The saturation field of the Hubbard model on the rectangular lattice

Spin-½ electrons move on an infinite two-dimensional lattice. The bond vectors, in the lattice basis, are of two types:
  α (chains): (1,0), with t = 1
  β (between chains): (0,1), with t = 0.7
Each site has four bonds.

  H = −Σ_bonds t T_ij + Σ_sites U d_i,

with T_ij = Σ_σ (c†_iσ c_jσ + h.c.), n_i = n_i↑ + n_i↓ and d_i = n_i↑ n_i↓. Here U = 6. There is n = 1 electron per site. A field adds −ω times the total Sᶻ. What is the least ω = ω_c at which the state with all spins up is a ground state?

Bounds are rounded outwards (lower ones down, upper ones up), and Lanczos's values of Δ up. Percentages come from the printed bounds.

A lower bound on ω_c. The polarized state cannot hop, and is an eigenstate of H with energy 0 per site. If one flipped spin changes H by Δ, a dilute gas of them wins for ω < −Δ. Apply S⁻_i, summed over the cells R with phase exp(ik·R) at k = (π, π). Lanczos's recursion from this state has the diagonal elements 0, 6, 6, 6, 6 and squared couplings 11.92, 51601/3725, ≈11.650, ≈11.666. Numbers marked ≈ are rounded from exact fractions, which the later steps use. Two vectors give Δ = 3 − √(9 + 11.92) ≤ −1.5738, and further ones −1.9284, −2.0177 and −2.0427.
A larger basis has every configuration, up to translation, that H reaches in a few steps from a flip within one site. With 145 of them, the lowest Δ is about 0.000 at k = (0, 0), −0.318 at (0, π/2), −0.621 at (0, π), −1.533 at (2π/3, 2π/3), −1.211 at (π, 0), −1.647 at (π, π/2) and −2.054 at (π, π). At k = (π, π) the proved bounds are:
steps | configurations | ω_c is at least
1 | 5 | 1.5738
2 | 13 | 1.9324
3 | 25 | 2.0208
4 | 41 | 2.0444
6 | 85 | 2.0528
9 | 181 | 2.0536
Going on to 313 configurations adds nothing at this precision.
The flip can also fall apart. A hole at k = (π, π) changes H by at most −3.4000, and a distant down electron at k = (0, 0) by at most 2.6000, so ω_c ≥ 0.8, which is no better.

An upper bound. Spread the terms of one cell of H − ωSᶻ − μ Σ n_i over equivalent places in a cluster operator h, or in several (I, II, …). The whole is then a positive sum of symmetric copies of these, so if all spins up is lowest in each, it is an exact ground state. The table has the least ω for which this was proved, with each type of term's total shared equally and with the shares optimized. In equal sharing, each of several clusters counts once for every symmetric copy that it has per cell. Sites are named by position, so 10 is the site at (1,0).
row | sites | bonds | equal weights | optimized | excess over 2.0536 | seconds
(a) | 00 10; 00 01 | 1α; 1β | 5.545 | 4.433 | 116% | <0.1
(b) | 00 01 10 | 1α 1β | 4.487 | 3.681 | 79% | <0.1
(c) | 00 01 10 11 | 2α 2β | 3.378 | 3.378 | 64% | <0.1
(d) | 01 10 11 21 | 2α 1β | 4.841 | 3.267 | 59% | 0.1
(e) | 00 01 10 11 20 | 3α 2β | 3.684 | 3.065 | 49% | 0.3
(f) | 01 10 11 12 21 | 2α 2β | 5.327 | 2.988 | 46% | 0.2
(g) | 00 01 10 11 20 21 | 4α 3β | 3.274 | 2.898 | 41% | 0.7
(h) | 01 02 10 11 12 21 | 3α 3β | 4.181 | 2.852 | 39% | 1
(i) | 00 01 10 11 20 21 30 | 5α 3β | 3.508 | 2.794 | 36% | 4
(j) | 00 01 02 10 11 12 21 | 4α 4β | 3.647 | 2.753 | 34% | 3

Row (a), with sites numbered from 1 as listed, has bonds α 12 in I and β 12 in II. At ω = 4.44 and μ = 1.29, take
  h on I = −T_12 + 3.529(d_1 + d_2)/2 − 0.732(n_1 + n_2)/2 − 2.611(Sᶻ_1 + Sᶻ_2)/2.
  h on II = −0.7 T_12 + 2.471(d_1 + d_2)/2 − 0.558(n_1 + n_2)/2 − 1.829(Sᶻ_1 + Sᶻ_2)/2.
All spins up has −2.0375 and −1.4725. With Sᶻ lower by ½, 1, 3/2, … the lowest levels exceed that by about 0.02, 0.002, 1.32, 2.61 on I; 0.04, 0.002, 0.95, 1.83 on II. So ω_c ≤ 4.44. The table's 4.433 has a separate certificate, not shown, with less rounded coefficients.

Row (b) has bonds α 13, β 12. At ω = 3.69 and μ = 3.333, take
  h = −T_13 − 0.7 T_12 + 4.44 d_1 + 0.134 d_2 + 1.426 d_3 − 2.331 n_1 − 0.178 n_2 − 0.824 n_3 − 1.843 Sᶻ_1 − 0.761 Sᶻ_2 − 1.086 Sᶻ_3.
All spins up has −5.178. The levels exceed that by about 0.09, 0.003, 0.40, 0.79, 2.79, 3.69. So ω_c ≤ 3.69. The table's 3.681 has a separate certificate.

Row (g) has bonds α 13 24 35 46, β 12 34 56. At ω = 2.9 and μ = 3.333, take
  h = −(T_13 + T_24 + T_35 + T_46)/4 − 0.125(T_12 + T_56)/2 − 0.575 T_34 + 1.419(d_1 + d_2 + d_5 + d_6)/4 + 4.581(d_3 + d_4)/2 − 0.932(n_1 + n_2 + n_5 + n_6)/4 − 2.401(n_3 + n_4)/2 − 1.045(Sᶻ_1 + Sᶻ_2 + Sᶻ_5 + Sᶻ_6)/4 − 1.855(Sᶻ_3 + Sᶻ_4)/2.
All spins up has −4.783. The levels exceed that by about 0.05, 0.0004, 0.13, 0.18, 0.35, 0.40, 0.58, 0.67, 1.20, 1.34, 2.53, 2.90. So ω_c ≤ 2.9. The table's 2.898 has a separate certificate.

Row (h) has bonds α 14 25 46, β 12 34 45. At ω = 2.86 and μ = 3, take
  h = −0.516 T_14 − 0.049 T_25 − 0.435 T_46 − 0.066 T_12 − 0.286 T_34 − 0.348 T_45 + 0.897 d_1 − 0.061 d_2 + 0.307 d_3 + 3.744 d_4 + 0.586 d_5 + 0.527 d_6 − 0.449 n_1 + 0.031 n_2 − 0.154 n_3 − 1.872 n_4 − 0.293 n_5 − 0.263 n_6 − 0.513 Sᶻ_1 − 0.098 Sᶻ_2 − 0.219 Sᶻ_3 − 1.331 Sᶻ_4 − 0.315 Sᶻ_5 − 0.384 Sᶻ_6.
All spins up has −4.43. The levels exceed that by about 0.0001, 0.001, 0.03, 0.10, 0.25, 0.33, 0.53, 0.62, 0.90, 1.00, 2.54, 2.86. So ω_c ≤ 2.86. The table's 2.852 has a separate certificate.

Row (j) is best, and equal weights reach only 3.274. Result: 2.0536 ≤ ω_c ≤ 2.753. So no larger complex can lie more than 0.6994 per flip below the best of the trial states. The upper bound comes from row (j), by a separate certificate that is not shown.